Freezing one spin at a time: a lower bound for a C₁₄H₁₄ dianion with one hexagon in the Hubbard model

The neutral parent is C₁₄H₁₄, with the SMILES C=CC=CC1=C(C=C)C=CC(=C)C1=C. Its 14 carbons, numbered in that order, have one π orbital each, and the 14 bonds are 1–2–…–8, 9–10–11–12, 13–14, 5–13, 6–9 and 11–13. The Hamiltonian is H = −t Σ hᵢⱼ + U Σ nᵢ↑nᵢ↓, where hᵢⱼ = Σσ (c†ᵢσ cⱼσ + h.c.) hops along a bond. Here t = 1 and U = 4, so energies are in units of t.

We bound E₀, the lowest energy of this finite lattice model with 16 π electrons, from below using only 14×14 matrices.

Bounds are rounded outwards (lower ones down, upper ones up), unless marked “about”. Gaps and percentages come from the printed numbers.

The Hückel levels are ±2.359, ±1.719, ±1.618, ±1.273, ±0.901, ±0.618 and ±0.215, so 16 free electrons close a shell below a gap of 0.403. Minimizing the one-body part and the interaction separately gives about −8.98. From above, the best determinant found, which breaks spin symmetry with |n↑ − n↓| up to 0.87, gives −0.154 and a matrix-product state of bond dimension 200 gives E₀ ≤ −2.163, a correlation energy of 2.009.

Every multiplet has a state with eight electrons of each spin. Write H = H↑ + H↓, where H↑ has the up spins' one-body terms and half of the interaction. The down electrons don't move in H↑ (a Falicov–Kimball model), so its minimum is found by freezing them on eight atoms, raising those by 2, and filling the lowest eight levels. H↓ has the same minimum. There are 3,003 patterns, and all were bounded in interval arithmetic in 0.3 s. These are the lowest eight and the highest two. A bond is cut if just one of its ends holds a frozen electron.

frozen on | equivalent patterns | bonds cut | moving electrons there | energy ≥
{2, 4, 5, 6, 7, 9, 11, 13} | 1 | 8 | 2.75 | −1.7545
{2, 4, 5, 7, 9, 10, 11, 13} | 1 | 9 | 2.77 | −1.7278
{2, 4, 6, 7, 9, 10, 11, 13} | 1 | 9 | 2.77 | −1.7249
{2, 3, 4, 5, 7, 9, 11, 13} | 1 | 9 | 2.78 | −1.7116
{2, 5, 6, 7, 9, 11, 13, 14} | 1 | 7 | 2.72 | −1.6993
{2, 4, 5, 6, 8, 10, 11, 13} | 1 | 9 | 2.75 | −1.6850
{2, 4, 5, 6, 7, 10, 11, 13} | 1 | 8 | 2.76 | −1.6803
{2, 4, 6, 7, 8, 10, 11, 13} | 1 | 10 | 2.79 | −1.6678
{1, 2, 3, 4, 11, 12, 13, 14} | 1 | 3 | 3.16 | −0.5187
{1, 2, 7, 8, 11, 12, 13, 14} | 1 | 4 | 3.36 | −0.4153

With {2, 4, 5, 6, 7, 9, 11, 13} frozen, the filled levels are −1.083, −0.926, −0.514, −0.478, −0.222, −0.185, 0.434 and 1.220, and the next is 1.946. Before rounding, the filled levels add up to the table's first energy, so E₀ ≥ 2×(−1.7545) = −3.5090. That closes 80% of the distance from −8.98 to the upper bound and leaves 67% of the correlation energy.

Nothing yet makes the frozen and the moving electrons share one density, as the two spins do at Sᶻ = 0 in any multiplet. Adding Σ wᵢ(nᵢ↑ − nᵢ↓) to H↑ and subtracting it from H↓ leaves H unchanged, and keeps the halves mirror images. A moving electron now pays wᵢ and a frozen one −wᵢ. The table gives densities per spin and atom for the pattern above, each rounded on its own, and tuned values of w, with w₁ = 0.

atom | frozen | moving | trial state | w
1 | 0 | 0.89 | 0.55 | 0
2 | 1 | 0.20 | 0.55 | −0.11
3 | 0 | 0.82 | 0.59 | −0.07
4 | 1 | 0.25 | 0.58 | −0.07
5 | 1 | 0.49 | 0.60 | −0.11
6 | 1 | 0.52 | 0.60 | −0.12
7 | 1 | 0.26 | 0.55 | −0.1
8 | 0 | 0.89 | 0.54 | −0.01
9 | 1 | 0.33 | 0.57 | −0.09
10 | 0 | 0.82 | 0.59 | −0.08
11 | 1 | 0.30 | 0.57 | −0.14
12 | 0 | 0.91 | 0.58 | 0.03
13 | 1 | 0.38 | 0.57 | −0.13
14 | 0 | 0.92 | 0.57 | 0.02

lowest patterns now | bonds cut | filled levels' sum ≥ | Σw over the pattern | energy ≥
{1, 3, 5, 6, 7, 8, 9, 11} | 9 | −2.0368 | −0.64 | −1.3968
{3, 5, 6, 8, 9, 11, 13, 14} | 8 | −2.0454 | −0.65 | −1.3954
{3, 5, 7, 8, 9, 11, 13, 14} | 9 | −2.0234 | −0.63 | −1.3934
{1, 3, 5, 6, 8, 10, 11, 13} | 10 | −2.0530 | −0.66 | −1.3930
{1, 3, 4, 5, 6, 8, 10, 13} | 9 | −1.9825 | −0.59 | −1.3925
{1, 2, 3, 5, 7, 8, 9, 11} | 10 | −2.0223 | −0.63 | −1.3923

So E₀ ≥ 2×(−1.3968) = −2.7936, and the gap shrinks by 53%, to 31% of the correlation energy. For other U and electron numbers N the same steps give:

U | N | a lowest pattern at w = 0 | bonds cut | E₀ ≥ | with tuned w | E₀ ≤ (determinant)
−4 | 16 | {1, 3, 4, 6, 8, 10, 12, 13} | 13 | −40.785 | −40.631 | −38.096
0.5 | 16 | {2, 4, 5, 6, 7, 9, 11, 13} | 8 | −14.926 | −14.771 | −14.671
2 | 16 | {2, 4, 5, 6, 7, 9, 11, 13} | 8 | −9.506 | −9.026 | −7.830
8 | 16 | {2, 5, 6, 7, 9, 11, 13, 14} | 7 | 6.438 | 7.242 | 10.518
16 | 16 | {2, 5, 6, 7, 9, 11, 13, 14} | 7 | 23.703 | 24.407 | 27.543
4 | 14 | {2, 4, 6, 8, 10, 12, 13} | 14 | −9.234 | −9.234 | −6.477
4 | 18 | {2, 3, 5, 6, 7, 9, 10, 11, 13} | 6 | 3.023 | 4.057 | 6.636